Ground-state conditions on ⟨X⟩ for the transverse-field Ising antiferromagnet on the stacked Shastry–Sutherland lattice, J = (1, 1, 1), h = 8

Spins 1/2 with Pauli matrices X, Y, Z sit on the infinite stacked Shastry–Sutherland lattice (identical layers directly above each other). Its 3D cell has four sites (A1 to A4), and A3(0,−1,0) is A3 shifted by (0,−1,0) cells. Each cell's 14 bonds form three symmetry classes:
class 1, J₁ = 1: A1–A3, A1–A3(0,−1,0), A1–A4, A1–A4(1,0,0), A2–A3, A2–A3(−1,0,0), A2–A4, A2–A4(0,1,0) (in a layer, making sheets)
class 2, J₂ = 1: A1–A2, A3–A4(1,1,0) (in a layer, making dimers)
class 3, J₃ = 1: A1–A1(0,0,1), A2–A2(0,0,1), A3–A3(0,0,1), A4–A4(0,0,1) (between layers, making chains)
H = Σ J ZᵢZⱼ − h Σ Xᵢ counts each bond once, with h = 8. Bound x, the mean of ⟨X⟩ over the sites, from both sides, for every periodic state that has the least energy per site, e.

Bounds and ranges are rounded outwards (lower ends down, upper ends up). Widths and percentages come from the printed numbers.

Let z₁, z₂, z₃ be the means of ⟨ZZ⟩ over each class and x that of ⟨X⟩ over the sites. Then e = 2z₁ + 0.5 z₂ + z₃ − 8x. A ground state is stationary, ⟨[H, O]⟩ = 0 for any local O. It is also stable, ⟨P†[H, P]⟩ ≥ 0, as no local operator P can lower its energy (Bratteli–Kishimoto–Robinson). Both conditions are linear in the state, so they survive averaging over symmetries.

Call A1 site 0 and its neighbours A3, A4, A3(0,−1,0), A4(1,0,0), A2, A1(0,0,1), A1(0,0,−1) sites 1 to 7. Then
  [H, Z₀]/2i = 8Y₀
  [H, Y₀]/2i = −8Z₀ − X₀Z₁ − X₀Z₂ − X₀Z₃ − X₀Z₄ − X₀Z₅ − X₀Z₆ − X₀Z₇
For P = aZ₀ + ibY₀, stability reads a²(8x) + 2ab(8) + b²(8x − 4z₁ − z₂ − 2z₃) ≥ 0 for all real a and b. So x > 0 and, since |⟨ZZ⟩| ≤ 1, the determinant gives 8x² + 7x ≥ 8. That alone proves x ≥ 0.654.
Stationarity of Y₀Z₁, with equivalent strings merged, is
  −x + 8⟨Y₀Y₁⟩ − 8z₁ − ⟨X₀Z₁Z₂⟩ − ⟨X₀Z₁Z₃⟩ − ⟨X₀Z₁Z₄⟩ − ⟨X₀Z₁Z₅⟩ − 2⟨X₀Z₁Z₆⟩ = 0.

Any state bounds e from above. These repeat a unit along the given cell vectors, perhaps with commuting or disjoint gates on top, so that interval arithmetic can evaluate them on the infinite lattice.
optimized unit | repeated by | e ≤
four unentangled spins | (1,0,0) (0,1,0) (0,0,1) | −8 + 10⁻⁶
four spins with 14 commuting gates exp(−iθSᶻSᶻ), one a bond, in local axes | (1,0,0) (0,1,0) (0,0,1) | −8.1023
one 16-site cluster | (1,0,0) (0,1,1) (0,1,−3) | −8.0604
one 16-site cluster joined by four 4-site gates | (1,0,0) (0,1,1) (0,1,−3) | −8.0965

The matrix ⟨P†Q⟩ over any list of operators is positive semidefinite in every state. A ground state averaged over symmetries keeps its energy, so entries can be equated under translations and 16 point operations, and many vanish or coincide by spin symmetries and time reversal. Optimizing over the remaining entries, or moments, is a semidefinite program, whose dual certificate is verified in interval arithmetic. The list is centred on A1, with 1 included, and reach is the sum of an operator's sites' distances from the centre, in bonds. This positivity uses X, Y, Z to reach 2 (93); H's own bond strings to reach 4 (61); other Pauli strings on bonds to reach 2 (80). Stability uses X, Y, Z to reach 1 (24); bond strings to reach 1 (63). The equations come from those short products O of two listed operators whose commutator needs no new moment. Each row minimizes and maximizes x, and also e where no trial energy is assumed.
row | constraints | moments | equations | x | width, of the possible 2 | e | seconds for x
1 | positivity, and e at most the unentangled state's | 1129 | 0 | 0.941 to 1.000 | 3.0% | ≥ −8.1074 | 2
2 | positivity, and e at most the best trial state's | 1129 | 0 | 0.979 to 0.992 | 0.65% | ≥ −8.1074 | 2
3 | positivity and stationarity, with no trial state | 1129 | 17 | −0.985 to 0.988 | 99% | −8.1074 to 8.1244 | 2
4 | row 3, and stability for P on one site | 1129 | 17 | 0.964 to 0.988 | 1.2% | −8.1074 to −8.0018 | 1
5 | row 3, and stability for sums of one-site operators | 1129 | 17 | 0.984 to 0.988 | 0.20% | −8.1074 to −8.0990 | 2
6 | row 5, with bond strings in those sums | 1405 | 59 | 0.985 to 0.988 | 0.15% | −8.1074 to −8.1037 | 5
7 | row 6 without stationarity | 1405 | 0 | 0.984 to 0.988 | 0.20% | −8.1074 to −8.1034 | 5
8 | row 6, and e at most the best trial state's | 1405 | 59 | 0.985 to 0.988 | 0.15% | ≥ −8.1074 | 5
9 | row 8 with longer lists | 3364 | 336 | 0.986 to 0.987 | 0.050% | ≥ −8.1068 | 35

Row 9 takes X, Y, Z to reach 2 (93) for stability. The trial energy alone (row 2) leaves a window of 0.013, stability and stationarity alone (row 6) leave 0.003, and together (row 8) they leave 0.003. With no wavefunction at all, the conditions prove e ≤ −8.1037, which beats every trial state here.

The rows' certificates aren't printed. Row 9 gives the best lower bound on e, and row 6 the best upper one. So −8.1068 ≤ e ≤ −8.1037, which is 0.1037 to 0.1068 below the unentangled state's −8. Diagonalizing 16 sites with periods (1,0,1) (0,1,2) (0,1,−2) gives an uncertified −8.1043.
The result is 0.986 ≤ x ≤ 0.987, from row 9. The unentangled state has 1.000, which is ruled out, and the best trial state has 0.988, which is ruled out. Row 8 also bounds other symmetry-averaged means:
mean | proved range
z₁ | −0.063 to −0.057
z₂ | −0.055 to −0.048
z₃ | −0.070 to −0.063
ZZ on A1–A2(1,0,0) (2 steps apart) | 0.003 to 0.018
ZZ on A1–A2(0,0,1) (2 steps apart) | 0.001 to 0.015
ZZ on A1–A2(1,0,1) (3 steps apart) | −0.024 to 0.016

At other fields, row 6 needs no trial state to give:
h | x | e | width of e's range, relative to its lower end
2 | 0.410 to 0.894 | −2.9112 to −2.2694 | 22%
4 | 0.841 to 0.957 | −4.2438 to −4.1851 | 1.4%
6 | 0.970 to 0.979 | −6.1453 to −6.1347 | 0.17%
10 | 0.991 to 0.992 | −10.0857 to −10.0840 | 0.017%
12 | 0.994 to 0.995 | −12.0715 to −12.0705 | 0.0083%
16 | 0.996 to 0.997 | −16.0538 to −16.0533 | 0.0031%